Forces and potentials from energy bounds for ¹A₁, ³B₂ and ¹B₂ in Be₂H⁷⁺ (isosceles triangle with apex angle 120°, R = 1.5 bohr)

Two electrons move in the continuum around fixed nuclei: Be(1) and Be(2) are each a distance R from H, at an angle of 120°, where R = 1.5. In atomic units Ĥ = h₁ + h₂ + 1/r₁₂, with h = −∇²/2 − 4/r_Be(1) − 1/r_H − 4/r_Be(2). Energies omit the nuclear repulsion, 2·4/1.5 + 16/2.598 ≈ 11.492. The point group is C2v, with Be(1) at (0, 1.30, −0.08), H at (0, 0, 0.67) and Be(2) at (0, −1.30, −0.08). In each of the sectors ¹A₁ (totally symmetric), ³B₂ (transforming like y) and ¹B₂, the levels are E₀ ≤ E₁ ≤ …, with each multiplet counted once. What does an enclosure of E₀ prove about the exact state?

Bounds are rounded outwards (lower ones and ρ down, upper ones up), and the factor 2λ + 2c − s is rounded up. Relative widths come from the printed numbers.

Certified lower bounds on the levels of h include −10.225 (1a₁), −10.215 (1b₂), −5.504 (2a₁) and −4.421 (3a₁). Their sums bound the levels of Ĥ, as the repulsion is positive. Bazley's projection, 1/r₁₂ ≥ (Q r₁₂ Q)⁻¹ with Q spanned by the pairs of 36 orbitals, restores part of it:

sector | some low configurations without repulsion | Bazley's E₀ ≥ | Bazley's E₁ ≥
¹A₁ | (1a₁)² −20.450, (1b₂)² −20.430, 1a₁ 2a₁ −15.729 | −20.050 | −18.327
³B₂ | 1a₁ 1b₂ −20.440, 1b₂ 2a₁ −15.719, 1b₂ 3a₁ −14.636 | −20.050 | −15.044
¹B₂ | 1a₁ 1b₂ −20.440, 1b₂ 2a₁ −15.719, 1b₂ 3a₁ −14.636 | −18.328 | −15.001

A normalized ψ of K correlated Gaussians has λ = ⟨Ĥ⟩ and r = (Ĥ − λ)ψ. Even with half its kinetic energy, h is certified to stay above −23. So with T the electrons' kinetic energy and any s > 0, Ĥ + c ≥ (T + s)/2 for c = 46 + s/2. Given ρ ≤ E₁ and μ ≥ ⟨r|(Ĥ + c)⁻¹|r⟩, the weighted Temple inequality bounds λ − E₀ by ε = μ(ρ + c)/(ρ − λ). Where Bazley's bound on E₀ is closer, ε is the distance to that. The part χ of ψ orthogonal to the exact state lies above ρ and has ⟨χ|Ĥ − E₀|χ⟩ ≤ ε, so ‖χ‖² ≤ b = ε/(ρ − λ) and ⟨χ|T|χ⟩ ≤ τ = 2ε + (2λ + 2c − s)b. By hydrogen's inequality ⟨χ|1/r|χ⟩ ≤ ‖χ‖‖∇χ‖, its 1/r₁₂ is at most √(bτ), and its Σ1/r over both electrons twice that. For an operator A ≥ 0, √⟨A⟩ obeys the triangle inequality, so the exact mean lies between the two values (√⟨ψ|A|ψ⟩ ± √⟨χ|A|χ⟩)², once the larger is divided by 1 − b. Each step is rounded outwards, with μ covering the rounding of λ, and each ± has one more unit in its last digit for the rounding of the root before it.

¹A₁ has ρ = −18.327, s = 10 and c = 51. Some smaller bases give:

K | λ | μ | ε | b | τ | √(T in ψ) ± √τ | exact T
16 | −20.0415 | 0.00109 | 0.0085 | 0.00496 | 0.275 | 3.994 ± 0.526 | [12.0, 20.6]
32 | −20.04208 | 0.000123 | 0.00235 | 0.00138 | 0.0764 | 3.994 ± 0.278 | [13.8, 18.3]
64 | −20.042131 | 8.49×10⁻⁶ | 0.000162 | 9.45×10⁻⁵ | 0.00524 | 3.9940 ± 0.0725 | [15.3, 16.6]

At K = 128 (9.5 s), λ = −20.0421346 and μ = 1.15×10⁻⁶. Rounding up, ε = 0.0000220, b = 0.0000220/1.7151346 = 1.29×10⁻⁵, τ = 2·0.0000220 + 51.92·1.29×10⁻⁵ = 0.000714 and √(bτ) = 9.60×10⁻⁵.

A | mean in ψ | its root ± √(bound in χ) | exact mean | relative width
T | 15.95221 | 3.9940 ± 0.0269 | [15.73, 16.17] | 2.8%
1/r₁₂ | 0.389815 | 0.62435 ± 0.00981 | [0.377, 0.403] | 6.7%
Σ1/r_Be(1) | 4.37941 | 2.0927 ± 0.0140 | [4.32, 4.44] | 2.7%
Σ1/r_H | 1.34891 | 1.1614 ± 0.0140 | [1.316, 1.382] | 4.9%

³B₂ has ρ = −15.044, s = 10 and c = 51. Some smaller bases give:

K | λ | μ | ε | b | τ | √(T in ψ) ± √τ | exact T
16 | −20.04154 | 0.00106 | 0.00763 | 0.00153 | 0.0947 | 3.994 ± 0.309 | [13.5, 18.6]
32 | −20.042020 | 8.75×10⁻⁵ | 0.000630 | 0.000127 | 0.00786 | 3.9942 ± 0.0888 | [15.2, 16.7]
64 | −20.0420547 | 6.43×10⁻⁶ | 0.0000463 | 9.27×10⁻⁶ | 0.000574 | 3.9942 ± 0.0241 | [15.76, 16.15]

At K = 128 (13 s), λ = −20.04205681 and μ = 1.01×10⁻⁶. Rounding up, ε = 0.00000727, b = 0.00000727/4.99805681 = 1.46×10⁻⁶, τ = 2·0.00000727 + 51.92·1.46×10⁻⁶ = 9.04×10⁻⁵ and √(bτ) = 1.15×10⁻⁵.

A | mean in ψ | its root ± √(bound in χ) | exact mean | relative width
T | 15.953562 | 3.99419 ± 0.00952 | [15.87, 16.03] | 1.0%
1/r₁₂ | 0.389747 | 0.62430 ± 0.00341 | [0.3855, 0.3941] | 2.2%
Σ1/r_Be(1) | 4.379564 | 2.09274 ± 0.00481 | [4.359, 4.400] | 0.94%
Σ1/r_H | 1.348855 | 1.16140 ± 0.00481 | [1.337, 1.361] | 1.8%

¹B₂ has ρ = −15.001, s = 10 and c = 51. Some smaller bases give:

K | λ | μ | ε | b | τ | √(T in ψ) ± √τ | exact T
16 | −18.0975 | 0.00430 | 0.0500 | 0.0162 | 1.01 | 3.68 ± 1.02 | [7, 23]
32 | −18.09925 | 0.000514 | 0.00598 | 0.00194 | 0.121 | 3.681 ± 0.349 | [11.1, 16.3]
64 | −18.099456 | 4.50×10⁻⁵ | 0.000523 | 0.000169 | 0.0105 | 3.681 ± 0.104 | [12.7, 14.4]

At K = 128 (11 s), λ = −18.0994730 and μ = 4.63×10⁻⁶. Rounding up, ε = 0.0000538, b = 0.0000538/3.0984730 = 1.74×10⁻⁵, τ = 2·0.0000538 + 55.81·1.74×10⁻⁵ = 0.00108 and √(bτ) = 0.000138.

A | mean in ψ | its root ± √(bound in χ) | exact mean | relative width
T | 13.55167 | 3.6813 ± 0.0330 | [13.31, 13.80] | 3.6%
1/r₁₂ | 2.17430 | 1.4746 ± 0.0119 | [2.139, 2.210] | 3.3%
Σ1/r_Be(1) | 4.05766 | 2.0144 ± 0.0168 | [3.99, 4.13] | 3.5%
Σ1/r_H | 1.36414 | 1.1680 ± 0.0168 | [1.325, 1.404] | 5.8%

The total energy E is E₀ ∈ [λ − ε, λ] plus the centres' own [11.4917, 11.4918]. The virial theorem gives the force on a uniform stretch, −R dE/dR = E + ⟨T⟩:

state | E | E + ⟨T⟩ | dE/dR | the frame tends to
¹A₁ | [−8.5505, −8.5503] | [7.1795, 7.6197] | [−5.08, −4.78] | expand
³B₂ | [−8.5504, −8.5502] | [7.3196, 7.4798] | [−4.99, −4.87] | expand
¹B₂ | [−6.6079, −6.6076] | [6.7021, 7.1924] | [−4.80, −4.46] | expand

The exact means are ordered (with overlapping ones in braces) as follows.
T: ¹B₂ < {¹A₁, ³B₂}
1/r₁₂: {¹A₁, ³B₂} < ¹B₂
Σ1/r_Be(1): ¹B₂ < {¹A₁, ³B₂}
Σ1/r_H: {¹A₁, ¹B₂, ³B₂}